How much charge puts NHe⁸⁺'s 2pπ level at −8?

An electron in ℝ³ has H = −½Δ − λ(7/r_A + 2/r_B) in atomic units, with A and B fixed 0.5 apart. 2pπ is the lowest level with axial angular momentum 1. We enclose the coupling λ at which its energy is −8.

Bounds are rounded outwards (lower ones down, upper ones up), and the denominator ⟨P·WP⟩ is rounded down. Gaps come from the printed bounds.

Put ξ = (r_A+r_B)/0.5, η = (r_B−r_A)/0.5 and ψ = (x+iy)e^(−ξ)P(ξ,η), with AB along z. Times 2r_Ar_B, the equation becomes LP = λWP, with W = 4.5ξ + 2.5η ≥ 2 and
LP = −(ξ²−1)(P_ξξ − 2P_ξ) − 4ξ(P_ξ − P) − (1−η²)(P_ηη − P) + 4ηP_η.
L is symmetric for the weight [(ξ²−1)(1−η²)]e^(−2ξ), under which ξ and η are independent, with ⟨ξ⟩ = 13/6, ⟨ξ²⟩ = 16/3, ⟨η²⟩ = 1/5, ⟨η⁴⟩ = 3/35, ⟨η⁶⟩ = 1/21 and ⟨η⁸⟩ = 1/33.

λ is the lowest eigenvalue of this problem, and Temple's bound needs a floor ρ under the second. The values of 1/λ are the eigenvalues of the attraction relative to −½Δ + 8. For one charge Z they are (1/4)Z times 1/2 (once), 1/3, 1/4, …, from hydrogen's levels at m = 1. By Weyl's inequality, the sum's second is at most A's second plus B's first. So 1/λ₂ ≤ (7/4)(1/3) + (1/2)(1/2), and ρ = 6/5 will do. Adding the two top ones already gives λ ≥ 8/9.

L acts as
L(1) = 1 + 4ξ − η²,
L(η) = 5η + 4ξη − η³,
L(η²) = −2 + 11η² + 4ξη² − η⁴,
so P = 8 + 5η + 2η² has LP = 4 + 32ξ + 25η + 20ξη + 14η² + 8ξη² − 5η³ − 2η⁴ and WP = 36ξ + 20η + 22.5ξη + 12.5η² + 9ξη² + 5η³.
Then ⟨P·LP⟩/⟨P·WP⟩ ≈ 736.1333/782.7785, the mean, is between 0.94041 and 0.94042, so λ ≤ 0.94042. The residual f = LP − 0.94WP is
4 − 1.84ξ + 6.2η − 1.15ξη + 2.25η² − 0.46ξη² − 9.7η³ − 2η⁴.
Averaged over η, f² is about 20.214 − 17.511ξ + 4.0068ξ², and its exact coefficients give ⟨f²⟩ ≤ 3.65. The variance is at most ⟨f²/W⟩/⟨P·WP⟩, and W ≥ 2 puts that under 3.65/(2×782.7785) ≤ 0.00234. Temple's bound, mean − variance/(ρ − mean), is λ ≥ 0.94041 − 0.00234/(6/5 − 0.94042) ≥ 0.9313.

Goerisch's device recovers what W ≥ 2 wastes: for any polynomial w, ⟨f²/W⟩ ≤ 2⟨fw⟩ − ⟨Ww²⟩ + ⟨(f−Ww)²⟩/2. From 1.83 at w = 0, the best w of degrees (0,1) in ξ and η gives 1.66 (λ ≥ 0.93224), (1,2) gives 0.909 (λ ≥ 0.93593), (1,4) gives 0.537 (λ ≥ 0.93776), (2,6) gives 0.407 (λ ≥ 0.93840) and (4,8) gives 0.370 (λ ≥ 0.93858).

At w = 0, dropping any term but the 8 from 8 + 5η + 2η² leaves [0.641, 0.972] without 5η and [0.885, 0.943] without 2η².

Lehmann's method maximizes Temple's bound over all P of given degrees in ξ and η, still with ρ = 6/5. The small w has the same degrees as P, and the large w, which the gap refers to, one more in ξ and two more in η. Each row raises whichever degree turns out to help more.
degrees | λ ≥ (small w) | λ ≥ (large w) | λ ≤ | gap/λ | time
(0,0) | 0.690 | 0.893 | 0.971 | 8.3% | 2 ms
(0,1) | 0.903 | 0.930 | 0.943 | 1.4% | 3 ms
(0,2) | 0.9326 | 0.9378 | 0.9404 | 0.28% | 4 ms
(1,2) | 0.93772 | 0.93913 | 0.93990 | 0.082% | 10 ms
(1,3) | 0.93917 | 0.93957 | 0.93983 | 0.028% | 20 ms
(2,3) | 0.939639 | 0.939740 | 0.939799 | 0.0063% | 40 ms
(3,3) | 0.939718 | 0.939770 | 0.939796 | 0.0028% | 70 ms
(3,4) | 0.9397723 | 0.9397851 | 0.9397947 | 0.0010% | 90 ms
(4,4) | 0.9397882 | 0.9397917 | 0.9397943 | 0.00028% | 0.1 s

By scaling, charges 7 and 2 at the distance 0.5λ have the energy (−8)/λ². By the virial theorem, distance times energy falls as they part, so NHe⁸⁺ at 0.5 has 2pπ below (−8)/0.939795 ≤ −8.512.